Magnetization steps of spins 1/2 on a 10-site fragment of the square lattice

All 10 sites have spin s = 1/2. H = Σ J Sᵢ·Sⱼ over 12 bonds:
J = 1 on 1–2, 1–3, 2–4, 3–4, 4–5, 4–6, 5–7, 6–7, 7–8, 7–9, 8–10, 9–10
Bound the lowest energy E(S) of each total spin. With M the total Sᶻ, which M are provably the ground state's in H − hM?

Bounds on E(S) are rounded outwards (lower ones down, upper ones up), and the largest ε is rounded up. Gaps, steps and percentages come from the printed numbers.

The polarized state has E(5) = 12×0.25 = 3. A magnon Σ uᵢS⁻ᵢ lowers this by ε if εuᵢ = Σⱼ J sⱼ(uᵢ − uⱼ). Here Σⱼ J sⱼ is 1 on {1,2,3,5,6,8,9,10} and 2 on {4,7}, which leads to ε(ε − 1)³(ε³ − 4ε² + 4ε − 1/2)(ε³ − 5ε² + 7ε − 5/2) = 0. The largest ε is the top root of ε³ − 5ε² + 7ε − 5/2, just under 2.8547. Magnons are bosons whose hard cores and SᶻSᶻ repulsion (J > 0) only raise the energy, so E(5 − k) ≥ 3 − 2.8547k, and ε is the saturation field.

For S = 2, split H − (21/17)M into solvable pieces, whose minima add up to a lower bound. S(A) sums the spins on the sites A, and a ⊗ b → c gives the sizes of two spins and of their sum. M′ is a piece's own M:
  (8/17) S₁·S(2,3) − (12/17)M′ is least at 1/2 ⊗ 1 → 1/2: (8/17)×(−1) − (12/17)×(1/2) = −14/17; likewise S₁₀·S(8,9)
  (6/17) S₄·S(5,6) − (9/17)M′ is least at 1/2 ⊗ 1 → 1/2: (6/17)×(−1) − (9/17)×(1/2) = −21/34; likewise S₇·S(5,6)
  (8/17) S₄·S(2,3,5,6) is least at 1/2 ⊗ 2 → 3/2: (8/17)×(−3/2) = −12/17; likewise S₇·S(5,6,8,9)
  (9/17) S(1,4)·S(2,3) − (9/17)M′ is least at 1 ⊗ 1 → 0: (9/17)×(−2) − (9/17)×0 = −18/17; likewise S(7,10)·S(8,9)
  (3/17) S(4,7)·S(5,6) − (3/17)M′ is least at 1 ⊗ 1 → 0: (3/17)×(−2) − (3/17)×0 = −6/17
Bonds in several pieces get their full J: 9/17 + 8/17 = 1 on 1–2, 2–4; 8/17 + 6/17 + 3/17 = 1 on 4–5 (and bonds equivalent by symmetry). The pieces' fields total 12/17 + 9/17 = 21/17 on 1, 2, 3, 8, 9, 10; 2×9/17 + 3/17 = 21/17 on 4, 5, 6, 7. The sum is −2×14/17 − 2×21/34 − 2×12/17 − 2×18/17 − 6/17 = −115/17, so at M = S, E(S) ≥ −115/17 + (21/17)S.

A moment bound minimizes ⟨H⟩ requiring only ⟨O†O⟩ ≥ 0 for spin polynomials O of a given degree (at degree 3, scalars and vectors on connected sites), and that S² acts as S(S+1) in the moments used. From degree 2 it also uses two facts about a sector's lowest state: ⟨[H, Sᵢ·Sⱼ×Sₖ]⟩ = 0, and ⟨[O, [H, O]]⟩ ≥ 0 for O = Σ c Sᵢ·Sⱼ. At S = 2 the sizes are 14 (<0.1 s), 123 (0.1 s) and 214 (0.2 s) moments. Certified bounds on E(S), with the pieces retuned for each S:
S | multiplets | magnons ≥ | pieces ≥ | degree 1 ≥ | degree 2 ≥ | degree 3 ≥ | trial ≤
4 | 9 | 0.145 | 0.000 | −5.332 | 0.145 | 0.145 | 0.146
3 | 35 | −2.710 | −2.667 | −7.115 | −2.246 | −2.236 | −2.232
2 | 75 | −5.565 | −4.295 | −8.387 | −3.681 | −3.624 | −3.602
1 | 90 | −8.419 | −5.000 | −8.746 | −4.824 | −4.820 | −4.819
0 | 42 | −11.274 | −5.000 | −7.433 | −4.371 | −4.341 | −4.340

Relative to the spectrum's width, about 3 + 4.819 = 7.819, the worst gaps to the trial energies are 89% for magnons (at S = 0), 8.9% for pieces (at S = 2), 70% for degree 1 (at S = 4), 1.0% for degree 2 (at S = 2) and 0.28% for degree 3 (at S = 2).

M = S is lowest wherever its trial energy − hS is below the lower bound − hS′ of every other spin S′. That proves these steps below saturation:
  M = 1 between h = 0 and −3.624 + 4.819 = 1.195
  M = 2 between h = −3.602 + 4.82 = 1.218 and −2.236 + 3.602 = 1.366
  M = 3 between h = −2.232 + 3.624 = 1.392 and 0.145 + 2.232 = 2.377
  M = 4 between h = 0.146 + 2.236 = 2.382 and 3 − 0.146 = 2.854
The widest of these, at 1/5 of the full M, spans 42% of the saturation field. With the upper and lower bounds swapped, the same test shows that S = 0 is never lowest at any h ≥ 0. The graph is bipartite, so Lieb–Mattis gives S = 1 at h = 0 without any numerics.